Weighted clusters for a compass–Γ-type model on the bilayer triangular lattice, K = (−1, −1, −1), Γ = 1

Spins 1/2 with Pauli matrices σ = (X, Y, Z) sit on the infinite bilayer triangular lattice. Its 2D cell has two sites (A1, A2), and A1(1,0) is A1 shifted by (1,0) cells. Each cell's seven bonds form three symmetry classes:
class 1, K₁ = −1: x-bonds A1–A1(1,0), A1–A1(1,−1); y-bonds A2–A2(1,0), A2–A2(1,−1) (in a layer, making separate nets)
class 2, K₂ = −1: x-bond A2–A2(0,1); y-bond A1–A1(0,1) (in a layer, making chains)
class 3, K₃ = −1: z-bond A1–A2 (rungs, making dimers)
H = Σ K σᵞᵢσᵞⱼ + Γ Σ (σᵅᵢσᵝⱼ + σᵝᵢσᵅⱼ) counts each bond once, with Γ = 1. Here γ is the bond's own axis, and α and β are the other two. Bound the ground-state energy per site, e.

Bounds are rounded outwards (lower ones down, upper ones up). Unless stated otherwise, gaps and percentages come from the printed numbers.

Let k₁, k₂, k₃ be the means of ⟨σᵞσᵞ⟩ over each class and g₁, g₂, g₃ those of ⟨σᵅσᵝ + σᵝσᵅ⟩ over each class. Then e = −2k₁ − k₂ − 0.5 k₃ + 2g₁ + g₂ + 0.5 g₃. A symmetry that permutes the bonds' axes permutes X, Y and Z with them, by a rotation that includes time reversal if the permutation is odd. One bond is diagonal in Bell states, with levels 1, 1, −3, 1. Term by term, e ≥ −(7/2) × 3 = −10.5000.

Any state bounds e from above. These repeat a unit along the given cell vectors, perhaps with commuting or disjoint gates on top, so that interval arithmetic can evaluate them on the infinite lattice.
optimized unit | repeated by | e ≤
two unentangled spins | (1,0) (0,1) | −3.2187
two spins with 7 commuting gates exp(−iθSᶻSᶻ), one a bond, in local axes | (1,0) (0,1) | −3.6803
one 16-site cluster | (2,1) (2,−3) | −3.5768
one 16-site cluster joined by four 4-site gates | (2,0) (2,−4) | −3.7344

For Anderson's cluster bound, spread one cell's total couplings, −4 for k₁, −2 for k₂, −1 for k₃, 4 for g₁, 2 for g₂ and 1 for g₃, over the matching terms in a cluster, to make an operator W. Averaged over its symmetry copies, ⟨W⟩ = 2e in the ground state, so e ≥ λ/2 for its lowest eigenvalue λ. The weights can be tuned, and other terms added with weights that cancel over equivalent places, since neither changes that average. These are four of 28 clusters tried with tuned weights, each the best trade-off of bound and simplicity in its size range, except III, picked as a weaker contrast:
I, a class-1 bond with four of its ten neighbours: A1, A1(1,0), A1(0,1), A1(1,−1), A2, A2(1,0)
II, A1 with its seven neighbours: A1, A2, A1(0,1), A1(0,−1), A1(1,0), A1(−1,0), A1(1,−1), A1(−1,1)
III, a square with four of its 16 neighbours: A1, A2, A2(0,1), A1(0,1), A1(1,0), A2(1,0), A1(−1,1), A2(−1,1)
IV, A1 with its seven neighbours and three further sites: A1, A1(−1,1), A1(0,1), A1(−1,0), A1(0,−1), A1(1,−1), A1(1,0), A2, A2(−1,1), A2(0,1), A2(1,0)

The table has certified lower bounds on e, with the number of free weights in brackets. The gap is from a row's best bound to the best trial state's energy, relative to that energy's magnitude, 3.7344.
cluster | sites | bonds by class | equal weights | tuned weights | added pair terms | gap | seconds
I | 6 | 4+2+2 | −5.5740 | −4.9312 (4) | −4.7471 (38) | 27% | 0.4
II | 8 | 8+4+1 | −4.9785 | −4.4520 (4) | −4.0299 (35) | 7.9% | 1
III | 8 | 8+2+4 | −5.0937 | −5.0566 (2) | −4.7381 (13) | 27% | 0.4
IV | 11 | 12+5+4 | −4.5146 | −4.1779 (20) | not run | 12% | 7
On II, tuned weights close 42% of the gap from −4.9785 and added pair terms 34%.

Number the sites of II from 1 to 8. Each row's terms share its weight evenly.
for | terms | equal weight | mean in a ground state of that W | tuned weight
k₁ | 1–5, 1–6, 1–7, 1–8 | −2 | 0.227 | −3.8
k₁ | 3–5, 3–8, 4–6, 4–7 | −2 | 0.563 | −0.2
k₂ | 1–3, 1–4 | −1 | 0.337 | −1.7
k₂ | 5–7, 6–8 | −1 | 0.588 | −0.3
k₃ | 1–2 | −1 | 0.755 | −1
g₁ | 1–5, 1–6, 1–7, 1–8 | 2 | −0.657 | 3.5
g₁ | 3–5, 3–8, 4–6, 4–7 | 2 | −1.198 | 0.5
g₂ | 1–3, 1–4 | 1 | −0.421 | 1.7
g₂ | 5–7, 6–8 | 1 | −1.088 | 0.3
g₃ | 1–2 | 1 | −1.478 | 1
Equal weights let g₁ be −1.198 on 3–5 but −0.657 on the equivalent 1–5. Tuning gives these two terms the weights 0.13 and 0.88, and both means become −0.893 in a mixture of the tuned W's lowest states. With these rounded weights, interval Cholesky factorization proves W ≥ −8.9076, so e ≥ −4.4538. The table's −4.4520 comes from a separate certificate, with the weights tuned to seven decimals.

That optimum still tells apart operators that the lattice makes equivalent. Added terms equalize the sets (a), (b) and (c) in turn, each the best of up to four tried, using five of the 31 further free weights.
set | added terms | mean just before its turn | weight
(a) | X₂Z₅, X₂Z₆, X₂Z₇, X₂Z₈ | 0.365 | 0.6
(a) | Z₂Y₅, Z₂Y₆, Z₂Y₇, Z₂Y₈ | −0.373 | −0.6
(b) | Y₂Z₃, Y₂Z₄ | 0.542 | 0.7
(b) | Z₂X₃, Z₂X₄ | 0.082 | −0.7
(c) | X₁Y₅, X₁Y₆, X₁Y₇, X₁Y₈ | 0.215 | −0.1
(c) | Y₁X₅, Y₁X₆, Y₁X₇, Y₁X₈ | 0.159 | −0.7
(c) | X₃Y₅, X₃Y₈, X₄Y₆, X₄Y₇ | 0.323 | 0.7
(c) | Y₃X₅, Y₄X₆, Y₄X₇, Y₃X₈ | 0.248 | 0.1
The ten earlier weights are now −3.4, −0.6, −1.3, −0.7, −1, 3.7, 0.3, 1.9, 0.1, 1. With this rounding, W ≥ −8.3121, so e ≥ −4.1561, a gain of 0.2977. With unrounded weights, the three steps bring 69%, 21% and 10% of the gain. The table's −4.0299 comes from a separate certificate, with all 35 free weights tuned to seven decimals.

The best lower bound is the table's entry for II with added pair terms, whose certificate isn't printed. So −4.0299 ≤ e ≤ −3.7344, which is 0.5157 to 0.8112 below the unentangled state's −3.2187. Diagonalizing 16 sites with periods (3,−2) (1,2) gives an uncertified −3.7742.
uncertified mean | optimum of cluster II | best trial state | difference × coefficient in e
k₁ | 0.4161 | 0.4615 | −0.0908
k₂ | 0.4776 | 0.3843 | 0.0933
k₃ | −0.1282 | −0.1163 | −0.0060
g₁ | −0.8366 | −0.6934 | 0.2864
g₂ | −0.6989 | −0.7301 | −0.0312
g₃ | −0.8240 | −0.7371 | 0.0435
The last column adds up to 0.2952, which differs from cluster II's gap of 0.2955 owing to rounding.

Retuning cluster II, without added terms, at other values of Γ gives these bounds, beside some of its uncertified means:
Γ | e ≥ | g₁ | g₂ | g₃
0.25 | −2.4886 | −0.37 | −0.54 | −1.18
0.5 | −3.0506 | −0.63 | −0.74 | −1.01
0.75 | −3.7212 | −0.78 | −0.79 | −0.94
1.25 | −5.2164 | −0.95 | −0.73 | −0.93
1.5 | −5.9957 | −0.97 | −0.72 | −0.94
2 | −7.5730 | −0.99 | −0.70 | −0.96
Used as a trial state at another Γ, the original ground state has energy e + (2g₁ + g₂ + 0.5 g₃)(Γ − 1), which can't be below that row's bound. Since e ≤ −3.7344, Γ = 2 gives 2g₁ + g₂ + 0.5 g₃ ≥ (−7.5730 + 3.7344)/1 ≥ −3.839 and Γ = 0.25 gives 2g₁ + g₂ + 0.5 g₃ ≤ (−2.4886 + 3.7344)/(−0.75) ≤ −1.661.